Lower bounds from spin-reflection positivity for a C₁₂H₁₂ non-Kekulé diradical with one square in the Pariser–Parr–Pople model

The molecule is C₁₂H₁₂, with the SMILES [CH2]C(=C)C=C([CH2])C=C1C=CC1=C. Its 12 carbons, numbered in that order, have one π orbital each, and the 12 bonds are 1–2–3, 4–5–6, 7–8–9–10–11–12, 2–4, 5–7 and 8–11. The Hamiltonian is H = −t Σ hᵢⱼ + U Σ nᵢ↑nᵢ↓ + Σ Vᵢⱼ(nᵢ − 1)(nⱼ − 1), where hᵢⱼ = Σσ (c†ᵢσ cⱼσ + h.c.) hops along a bond. Here t = 2.4 eV and U = 11.26 eV. The geometry is idealized as flat, with bonds of 1.4 Å, regular rings, radial bonds from the rings and 120° angles in the chains; 1–2–4–5, 2–4–5–7, 4–5–7–8 and 5–7–8–11 are trans. The last sum has each pair of atoms once. At r Å apart, Vᵢⱼ is Ohno's form U/√(1 + (Ur/14.4)²) rounded to 0.01 eV, which at the shortest distances gives 7.59 eV at 1.40 Å, 6.11 eV at 1.98 Å and 5.25 eV at 2.425 Å.

E(M) is the lowest energy of this finite lattice model with 12 π electrons and Sᶻ = M, that is, with total spin at least M. We certify these energies and the spin gap.

Bounds are rounded outwards (lower ones down, upper ones up), unless marked ≈. Differences and percentages come from the printed numbers, and errors marked < are rounded up.

Atoms 1, 3, 4, 6, 7, 9 and 11 form one sublattice, against five in the other, and we start from half the difference, M = 1. Exchange particles and holes for the down spins, with a sign on one sublattice. A state becomes a 792×792 matrix W, indexed by the occupations a of seven up electrons and b of seven down holes. H acts as L(W) = TW + WT + D∘W, where T is the spinless hopping, ∘ multiplies entries, and D(a, b) = ½Σᵢⱼ Vᵢⱼ(aᵢ − bᵢ)(aⱼ − bⱼ) with Vᵢᵢ = 11.26 eV. Moving one electron from atom 1 to 2 costs D = 11.26 − 7.59 = 3.67 eV. The matrix V has no eigenvalue below 1.75 eV, so the cross term −a·Vb is minus a Gram matrix.

Replacing a Hermitian W by |W| can't raise that term and changes no other, so some lowest state has W₀ ⪰ 0 (Lieb). If W ≻ 0 and L(W) ⪰ eW, then E(1) tr(W₀W) = tr(W₀L(W)) ≥ e tr(W₀W). This matrix form of Barta's bound needs only 792×792 factorizations for 627,264 amplitudes. The Hückel levels are ±5.549, ±4.712, ±3.445, ±1.705, ±1.159 and 0 (twice) eV. W = 1 has L(W) = 2T, so the lowest seven give e ≈ 2×(−16.570) = −33.140 eV. The best determinant found gives −22.14294 eV and a converged Lanczos vector −23.60158 eV. Errors below are measured from the latter, as shares of the correlation energy between the two, 1.45864 eV.

The matrix exp(−βT) is a projected spin-density-wave state, and multiplying its entries by exp(−gD), a Jastrow factor, keeps it positive (β and g are in 1/eV). With tr W² = 1 and δ = 10⁻⁷ added to the diagonal, the largest e and the Rayleigh quotient bracket E(1) (a dash is below −100):

β | g = 0 | g = 0.02 | g = 0.05 | g = 0.07 | g = 0.1
0.3 | [−35, −21.1] | [−26.3, −20.8] | [−25.5, −20.3] | [−25.8, −19.8] | [−26.3, −18.9]
0.5 | [–, −21.9] | [−72, −22.2] | [−27.0, −22.3] | [−24.7, −22.2] | [−25.2, −21.8]
0.7 | [–, −21.8] | [–, −22.3] | [−39, −22.76] | [−26.6, −22.84] | [−25.1, −22.69]
1.5 | [–, −21.4] | [–, −22.1] | [−66, −22.91] | [−48, −23.19] | [−36, −23.33]
3 | [–, −21.2] | [–, −22.0] | [−88, −22.86] | [−75, −23.18] | [−67, −23.36]
10 | [–, −21.2] | [–, −22.0] | [–, −22.84] | [–, −23.16] | [–, −23.35]

The best lower bound here, at β = 0.5 and g = 0.07, errs by 75%, and the best upper bound, at β = 3 and g = 0.1, by 17%. The latter state's own lower bound is worse than that of W = 1. Lanczos vectors grown from W = 1 needn't be positive, so δ is tuned for their lower bounds.

steps | least eigenvalue of W | δ | E(1) ≥ | error | E(1) ≤ | error
4 | −0.03 | 0.1 | −28.28 | 321% | −19.118 | 307%
8 | −0.01 | 0.03 | −25.14 | 105% | −22.626 | 67%
12 | −0.03 | 0.3 | −28.36 | 326% | −23.377 | 15%
16 | −0.01 | 0.3 | −29.89 | 431% | −23.577 | 1.7%
24 | −0.001 | 0.03 | −30.16 | 450% | −23.60122 | 0.025%
32 | −10⁻⁴ | 0.003 | −27.69 | 280% | −23.60158 | <0.0007%

After 121 Lanczos steps, W's eigenvalues begin 0.905, 0.226, 0.199, 0.166 and 0.115, and 46 of the 792 are below 10⁻⁷. With δ = 10⁻¹⁰ it proves −23.60160 ≤ E(1) ≤ −23.60158 eV, in 13 s. Other sectors go the same way.

M | size of W | free electrons | E(M) ≥ | E(M) ≤ | E(M) − E(M − 1)
0 | 924 | −33.140 | −23.6016 | −23.6015 | –
1 | 792 | −33.140 | −23.6016 | −23.6015 | [−0.0001, 0.0001]
2 | 495 | −30.822 | −22.0203 | −22.0202 | [1.5812, 1.5814]
3 | 220 | −27.412 | −19.6795 | −19.6794 | [2.3407, 2.3409]
4 | 66 | −20.522 | −14.4179 | −14.4178 | [5.2615, 5.2617]
5 | 12 | −11.098 | −7.8188 | −7.8187 | [6.5990, 6.5992]
6 | 1 | 0.000 | 0.0000 | 0.0000 | [7.8187, 7.8188]

So E(1) belongs to a triplet, no state lies more than 0.0001 eV below it, and the lowest state of higher spin is 1.5812 to 1.5814 eV above it, against 2.318 eV for free electrons.